61 particles with the Coulomb repulsion 1/r in a periodic 2D cell

61 identical classical particles lie in a periodic cell of area 61, which is a square. They and their images interact by v(r) = 1/r, in a uniform neutralizing background. Enclose e₀, the least value of the energy per particle e.

Bounds, including those on the frustration, are rounded outwards (lower ones down, upper ones up) after allowing for numerical error, which can move even a round value. Gaps come from the printed bounds.

The edges are 7.81, 7.81, and the wave exp(2πik·x) with indices (n₁ n₂) has k² = q/61, where q = n₁² + n₂². Take Ewald's split v = s + w with s = erfc(√π r)/r, and let a hat denote the Fourier transform. Then e = b + ½ Σ s(r) + ½ Σ m ŵ(k). The first sum is over a particle's partners and images, averaged over particles, and the second over k ≠ 0, with m = |Σ exp(2πik·x)|²/3721. The constant is b = [−ŝ(0) − w(0)]/2 = −2. Both sums are nonnegative, so e₀ ≥ −2.0001.

A Bravais lattice fits if its reciprocal basis has integer indices with determinant ±61. The best found are:
basis | q | first three r (partners) | ½ Σ s | ½ Σ m ŵ | e, at most
(1 8) (8 3) | 65, 73 | 1.032 (2), 1.094 (2), 1.101 (2) | 0.02019 | 0.02019 | −1.95962
(6 5) (5 −6) | 61, 61 | 1 (4), 1.414 (4), 2 (4) | 0.02493 | 0.02493 | −1.9501
(7 −3) (4 7) | 58, 65 | 0.975 (2), 1.032 (2), 1.337 (2) | 0.0250 | 0.0250 | −1.9500
(7 2) (1 9) | 53, 82 | 0.932 (2), 1.159 (2), 1.18 (2) | 0.0267 | 0.0267 | −1.9466
None of 304 numerical descents beats the first.

Following Delsarte and Yudin, move a function g(x) = Σ g_k cos(2πk·x)/61 from the first sum to the second. Both stay nonnegative if g lies below s summed over images and g_k ≥ −ŵ(k), and the bound rises by [g₀ − g(0)]/2. Linear programs find g, and Taylor bounds on boxes prove the inequality. Gaps are relative to the 0.0404 between b and the upper bound. Unused waves have g_k = 0, so their ½ Σ m ŵ is dropped, which is listed for the best trial on the same scale. The relaxed (dual) optimum can give an unused wave an impossible m ≤ −0.002, and the first with k² < 5.5 is named.
q up to | waves | lower bound | gap | dropped | violated | seconds
20 | 68 | −1.9957 | 89% | 50% | m(4 3) = −0.35 | 0.2
41 | 136 | −1.9840 | 60% | 50% | m(6 3) = −0.37 | 0.4
68 | 220 | −1.9796 | 49% | 27% | m(7 6) = −0.098 | 1.1
136 | 428 | −1.96070 | 2.7% | under 0.1% | m(11 4) = −0.19 | 1.2
205 | 656 | −1.96030 | 1.7% | under 0.1% | m(13 7) = −0.073 | 2.9
306 | 972 | −1.96029 | 1.7% | under 0.1% | m(13 12) = −0.051 | 4.0
So −1.96029 ≤ e₀ ≤ −1.95962.

Some waves of the best certificate, with m averaged over those related by symmetry (uncertified; 0 means zero within the solvers' tolerance):
indices | number | q | k | ŵ | ŵ + g_k | m, relaxed | m, trial
(1 0) | 4 | 1 | 0.128 | 5.84 | 5.89 | 0 | 0
(1 1) | 4 | 2 | 0.181 | 3.59 | 3.63 | 0 | 0
(2 0) | 4 | 4 | 0.256 | 2.03 | 2.07 | 0 | 0
(5 5) | 4 | 50 | 0.905 | 0.0257 | 0.00926 | 0 | 0
(7 1) | 8 | 50 | 0.905 | 0.0257 | 0.00897 | 0 | 0
(6 4) | 8 | 52 | 0.923 | 0.0224 | 0.00684 | 0 | 0
(7 2) | 8 | 53 | 0.932 | 0.0209 | 0.00602 | 0 | 0
(7 3) | 8 | 58 | 0.975 | 0.0149 | 0.0025 | 0 | 0
(6 5) | 8 | 61 | 1.000 | 0.0122 | 0.0012 | 0 | 0
(8 0) | 4 | 64 | 1.024 | 0.0100 | 0 | 0.00049 | 0
(7 4) | 8 | 65 | 1.032 | 0.00937 | 0.00029 | 0 | 0
(8 1) | 8 | 65 | 1.032 | 0.00937 | 0 | 0.0073 | 0.25
(8 2) | 8 | 68 | 1.056 | 0.00770 | 0 | 0.36 | 0
(6 6) | 4 | 72 | 1.086 | 0.00595 | 0 | 0.40 | 0
(8 3) | 8 | 73 | 1.094 | 0.00558 | 0 | 0.10 | 0.25
(7 5) | 8 | 74 | 1.101 | 0.00523 | 0 | 0.055 | 0.25
(8 4) | 8 | 80 | 1.145 | 0.00358 | 0.00027 | 0 | 0
(9 0) | 4 | 81 | 1.152 | 0.00336 | 0 | 0.067 | 0
(9 1) | 8 | 82 | 1.159 | 0.00315 | 3.7×10⁻⁵ | 0 | 0
(7 6) | 8 | 85 | 1.180 | 0.00262 | 0.00076 | 0 | 0
(13 6) | 8 | 205 | 1.833 | 2.36×10⁻⁶ | 4.2×10⁻⁵ | 0 | 0.25
Over all waves, and from unrounded values, the trial's ½ Σ (ŵ + g_k) m is 12% of the gap, with 6% from (13 6), and its pairs' s − g is the rest.

The infinite triangular crystal has e = −1.960516. This cell provably frustrates it, by between 0.00022 and 0.00090 per particle.